Bose–Hubbard model on the simple cubic lattice at fixed chemical potential: moment bootstrap

Each site of the infinite simple cubic lattice holds any number of bosons, n = b†b. A site has 6 neighbours.
H = −Σ_⟨ij⟩ (b_i†b_j + h.c.) + 10 Σ n_i(n_i − 1) − 10 Σ n_i.
Bound e, the lowest energy per site over all particle numbers.

Bounds and proved ranges are rounded outwards (lower ends down, upper ends up). Gaps come from the rounded bounds.

For a first lower bound, dropping (b_i − b_j)†(b_i − b_j) ≥ 0 from every bond leaves 10n(n − 1) − 16n on each site. For n = 0, 1, 2, … this convex function starts 0, −16, −12, 12, so e ≥ −16.

Trial states give the upper bounds −11.13 from a mean-field product with ⟨n⟩ = 1.13 and |⟨b⟩| = 0.83; −11.19 from a product of clusters of 4 sites.

The bootstrap works with the moments of a large periodic lattice's ground state, which stays a ground state when averaged over the space group, complex conjugation and the global phase. Let 1 be a neighbour of site 0, and average over the choices. Then
e = −10⟨n⟩ + 10⟨b†²b²⟩ − 6⟨b₀†b₁⟩.
Minimizing this under constraints that the ground state obeys gives a lower bound. For any operators O, the matrix ⟨O†O′⟩ is positive (positivity), and ⟨[H, O]⟩ = 0 (stationarity). As no O can lower the energy, the matrix G(O, O′) = ½⟨O†[H, O′] + O′†[H, O]⟩ is positive too (stability). For example,
G(b, b) = 10⟨n⟩ − 20⟨b†²b²⟩ + 6⟨b₀†b₁⟩
G(b†, b†) = −10 + 30⟨n⟩ + 20⟨b†²b²⟩ − 6⟨b₀†b₁⟩
G(n, n) = 6⟨b₀†b₁⟩
G(b², b²) = −40⟨b†³b³⟩ + 12⟨b₀†²b₀b₁⟩
G(b†b², b†b²) = −10⟨b†²b²⟩ − 50⟨b†³b³⟩ − 20⟨b†⁴b⁴⟩ + 12⟨b₀†²b₀b₁⟩ + 6⟨b₀†³b₀²b₁⟩
G(b†², b†²) = 240⟨n⟩ + 240⟨b†²b²⟩ + 40⟨b†³b³⟩ − 24⟨b₀†b₁⟩ − 12⟨b₀†²b₀b₁⟩
G(b, b†b²) = −10⟨b†²b²⟩ − 20⟨b†³b³⟩ + 6⟨b₀†²b₀b₁⟩

The first rung is positivity for the operators 1, b₀², b₀³, and b, b† and n on site 0 and its 6 neighbours. Later rungs add stationarity and stability, which grow with the moments in use, and these groups of operators with their adjoints (not counting any that the first rung has):
hops (12 operators): b_i†b_j, n_j on bonds at site 0
far (36 operators): b within two steps
cubics (62 operators): b_i, n_i b_i, n_i b_j, b_i†b_j² on the hops' bonds
pairs (25 operators): b_i², b_i b_j there
quartics (37 operators): b_i†²b_i², b_i†²b_i b_j, n_i n_j there
integers: ⟨O†(n₀ − m)(n₀ − m − 1)O′⟩ is positive, for m = 0…3 and O of degree 2 or less
Each dual certificate is checked in interval arithmetic. Its residual is controlled by a priori bounds ⟨b†ᵏbᵏ⟩ ≤ 1.8, 1.5, 0.65, 0.46, … for k = 1, 2, …, which follow from G(bᵏ, bᵏ) ≥ 0.

Each row keeps the earlier constraints. Where there was a choice, the first column shows the gap that each candidate would leave, and the best was taken. Gaps to −11.19 are relative to the size of the best trial state's hopping energy, which is 4.17.
gap if added | added | moments | largest matrix | e ≥ | gap | seconds (other candidates excluded)
– | first rung | 9 | 8 | −16.91 | 137% | 0.03
– | stationarity and stability | 15 | 8 | −16.91 | 137% | 0.02
hops 29%, far 137%, cubics 38%, pairs 137%, quartics 88%, integers 115% | hops | 58 | 20 | −12.41 | 29% | 0.04
far 29%, cubics 23%, pairs 26%, quartics 16%, integers 29% | quartics | 138 | 57 | −11.84 | 16% | 0.2
far 16%, cubics 14%, pairs 16%, integers 15% | cubics | 355 | 57 | −11.76 | 14% | 0.8
far 11%, pairs 14%, integers 13% | far | 495 | 57 | −11.66 | 11% | 2
pairs 11%, integers 11% | integers | 495 | 57 | −11.65 | 11% | 2
– | pairs | 495 | 57 | −11.64 | 11% | 2
The last rung has 46 stationarity equations. Its gap is 26% without stability, 23%* without quartics, 17% without hops, 15% without cubics, 13% without far and still 11% without any one of integers, pairs or stationarity. An asterisk means that the solver stalled short of the optimum, and the entry is the best that was certified with those constraints or some of them.

Some optimal moments of the first and last rungs follow. They are uncertified, and quantities at an optimum use their unrounded values. Extremizing a moment on the last rung, with the energy held below the best trial state's, proves a range for it. A dash marks a first-rung moment that isn't in e.
moment | first rung | last rung | proved range
⟨n⟩ | 1.30 | 1.14 | 1.02 to 1.23
⟨b†²b²⟩ | 0.39 | 0.42 | 0.17 to 0.58
⟨b₀†b₁⟩ | 1.30 | 0.73 | 0.41 to 0.87
⟨n₀n₁⟩ | – | 1.26 | 1.02 to 1.46
⟨b†³b³⟩ | – | 0.036 | 0.005 to 0.062
At the last optimum, G(b, b†b²)² ≤ G(b, b) G(b†b², b†b²) reads 1.49² ≤ 7.46 × 1.38. The density is strictly between 1 and 2, which excludes a Mott insulator of integer filling. In all, −11.64 ≤ e ≤ −11.19. Fitted to the last rung's moments, the operator A ≈ b₀ + 2.15n₀b₀ − 0.35 Σ_j b_j + 0.083n₀ Σ_j b_j − 0.23 Σ_j n_j b_j has ⟨A†A⟩ = 0.0011 before rounding, against 1.1 for its first term alone, so its square is a nearly tight constraint.

With stationarity, stability, hops, quartics and cubics added, at other chemical potentials:
coefficient of Σ n | e ≥ | trial state's e | ⟨n⟩
0 | −2.47 | −2.08 | 0.49 to 0.86
−5 | −6.66 | −6.05 | 0.77 to 1.08
−15 | −18.14 | −17.46 | 1.19 to 1.60
−20 | −25.96 | −25.11 | 1.46 to 1.87